Four estimates tested against bounds for two electrons on a graph of six sites and twelve bonds

The bonds ⟨ij⟩ are 1–2, 1–3, 1–4, 2–3, 2–4, 2–5, 3–4, 3–5, 3–6, 4–5, 4–6, 5–6. An up and a down electron hop with amplitude −t, and have energy U on the same site and V on bonded sites. On which side of the lowest eigenvalue E₀ do the usual estimates from three moments of a state φ fall?
  (a) t = 1; U = −8; V = 3; φ is spread over all configurations
  (b) t = 3 on 1–3, 1–4, 3–6, 4–6 and 1 elsewhere; U = −2; V = 3; φ is spread over all configurations

Bounds are rounded outwards (lower ones down, upper ones up), while estimates and Ritz values are rounded to the nearest. Percentages come from the rounded numbers as printed.

(a) Let ψ depend on the particles' sites, in the order named. No off-diagonal element is positive, so by Perron–Frobenius some ground state is nonnegative and has every symmetry. Up to the site permutations (3 4) and (1 6)(2 5), and exchanging the electrons, the amplitudes (with their weights) are ψ₁ on [1,1] (2), ψ₂ on [1,2] (4), ψ₃ on [1,3] (8), ψ₄ on [1,5] (4), ψ₅ on [1,6] (2), ψ₆ on [2,2] (2), ψ₇ on [2,3] (8), ψ₈ on [2,5] (2), ψ₉ on [3,3] (2), ψ₁₀ on [3,4] (2). The weight w counts the configurations that share an amplitude. H is symmetric for the squared norm Σ wψ², and ⟨H⟩ = Σ wψ(Hψ)/Σ wψ². On the amplitudes, H acts as
  (Hψ)₁ = −8ψ₁ − 2ψ₂ − 4ψ₃
  (Hψ)₂ = −ψ₁ + 3ψ₂ − 2ψ₃ − ψ₄ − ψ₆ − 2ψ₇
  (Hψ)₃ = −ψ₁ − ψ₂ + 2ψ₃ − ψ₄ − ψ₅ − ψ₇ − ψ₉ − ψ₁₀
  (Hψ)₄ = −ψ₂ − 2ψ₃ − ψ₅ − 2ψ₇ − ψ₈
  (Hψ)₅ = −4ψ₃ − 2ψ₄
  (Hψ)₆ = −2ψ₂ − 8ψ₆ − 4ψ₇ − 2ψ₈
  (Hψ)₇ = −ψ₂ − ψ₃ − ψ₄ − ψ₆ + ψ₇ − ψ₈ − ψ₉ − ψ₁₀
  (Hψ)₈ = −2ψ₄ − 2ψ₆ − 4ψ₇ + 3ψ₈
  (Hψ)₉ = −4ψ₃ − 4ψ₇ − 8ψ₉ − 2ψ₁₀
  (Hψ)₁₀ = −4ψ₃ − 4ψ₇ − 2ψ₉ + 3ψ₁₀

φ = (1, 1, 1, 1, 1, 1, 1, 1, 1, 1) has Hφ = (−14, −4, −5, −7, −6, −16, −6, −5, −18, −7) and H²φ = (140, 47, 52, 37, 34, 170, 56, 55, 202, 59). Its means of H, H² and H³ are −264/36, 2520/36, −24972/36, so its energy is η = −22/3, with variance σ² = 146/9 and third central moment κ = 1555/27. In the span of φ and Hφ, the Ritz values are η + y ± √(y² + σ²) with y = κ/(2σ²), here −1623/292 ± √(2418025/767376 + 146/9) ≈ −9.960, −1.157, and φ's squared overlap with the lower state is p = [1 + y/√(y² + σ²)]/2 ≈ 0.702.

For any positive ψ, the lowest level is a weighted average of the entry-by-entry ratios Hψ/ψ, as the overlap of ψ with that nonnegative ground state shows. So the least ratio is a lower bound (Barta), while ⟨H⟩ is an upper bound. ψ = (29, 10, 12, 8, 7, 42, 14, 12, 58, 17) gives Hψ = (−300, −101, −119, −81, −64, −436, −145, −120, −602, −169), with ratios of about −10.34, −10.1, −9.92, −10.125, −9.14, −10.38, −10.36, −10, −10.38, −9.94. The least gives E₀ ≥ −218/21 ≥ −10.3810, and ⟨H⟩ = (−17400 − 4040 − 11424 − 2592 − 896 − 36624 − 16240 − 2880 − 69832 − 5746)/(1682 + 400 + 1152 + 256 + 98 + 3528 + 1568 + 288 + 6728 + 578) ≤ −10.3006.

Hence −10.3810 ≤ E₀ ≤ −10.3006, a gap of 3.5% of the trial energy's depth below the best unsymmetrized configuration (at −8). Numerically (uncertified) E₀ ≈ −10.3044, so the lower bound has 95% of the slack.

Set against that enclosure, the estimates from φ (with the Ritz values and p unrounded) are
  Weinstein, η − σ: −11.361, below E₀
  Temple, η − σ²/(β − η) with the upper Ritz value for β: −9.960, above E₀
  Davidson, which multiplies the lower Ritz value's gain on η by 2 − p: −10.743, below E₀
  connected moments, η − σ⁴/κ: −11.903, below E₀
Temple's formula has returned the lower Ritz value, an upper bound: it needs a β that is at most the second level.

(b) Now
  (Hψ)₁ = −2ψ₁ − 2ψ₂ − 12ψ₃
  (Hψ)₂ = −ψ₁ + 3ψ₂ − 2ψ₃ − ψ₄ − ψ₆ − 6ψ₇
  (Hψ)₃ = −3ψ₁ − ψ₂ + 2ψ₃ − ψ₄ − 3ψ₅ − ψ₇ − 3ψ₉ − 3ψ₁₀
  (Hψ)₄ = −ψ₂ − 2ψ₃ − ψ₅ − 6ψ₇ − ψ₈
  (Hψ)₅ = −12ψ₃ − 2ψ₄
  (Hψ)₆ = −2ψ₂ − 2ψ₆ − 4ψ₇ − 2ψ₈
  (Hψ)₇ = −3ψ₂ − ψ₃ − 3ψ₄ − ψ₆ + ψ₇ − ψ₈ − ψ₉ − ψ₁₀
  (Hψ)₈ = −2ψ₄ − 2ψ₆ − 4ψ₇ + 3ψ₈
  (Hψ)₉ = −12ψ₃ − 4ψ₇ − 2ψ₉ − 2ψ₁₀
  (Hψ)₁₀ = −12ψ₃ − 4ψ₇ − 2ψ₉ + 3ψ₁₀

φ = (1, 1, 1, 1, 1, 1, 1, 1, 1, 1) has Hφ = (−16, −8, −13, −11, −14, −10, −10, −5, −20, −15) and H²φ = (204, 99, 198, 113, 178, 86, 110, 67, 266, 191). Its means of H, H² and H³ are −420/36, 5296/36, −67804/36, so η = −35/3, with σ² = 11 and κ = 2417/27. The Ritz values are −4513/594 ± √(5841889/352836 + 11) ≈ −12.847, −2.348, and p ≈ 0.888.

ψ = (48, 18, 42, 21, 42, 12, 20, 9, 60, 44) gives Hψ = (−636, −231, −557, −273, −546, −158, −264, −119, −792, −572), with ratios of about −13.25, −12.83, −13.26, −13, −13, −13.17, −13.2, −13.22, −13.2, −13. The least gives E₀ ≥ −557/42 ≥ −13.2620, and ⟨H⟩ = (−61056 − 16632 − 187152 − 22932 − 45864 − 3792 − 42240 − 2142 − 95040 − 50336)/(4608 + 1296 + 14112 + 1764 + 3528 + 288 + 3200 + 162 + 7200 + 3872) ≤ −13.1697.

Hence −13.2620 ≤ E₀ ≤ −13.1697, a gap of 0.83% of the trial energy's depth below the best unsymmetrized configuration (at −2). Numerically E₀ ≈ −13.1707, so the lower bound has 99% of the slack.

Set against that enclosure, the estimates from φ (with the Ritz values and p unrounded) are
  Weinstein: −14.983, below E₀
  Temple: −12.847, above E₀
  Davidson: −12.980, above E₀
  connected moments: −13.018, above E₀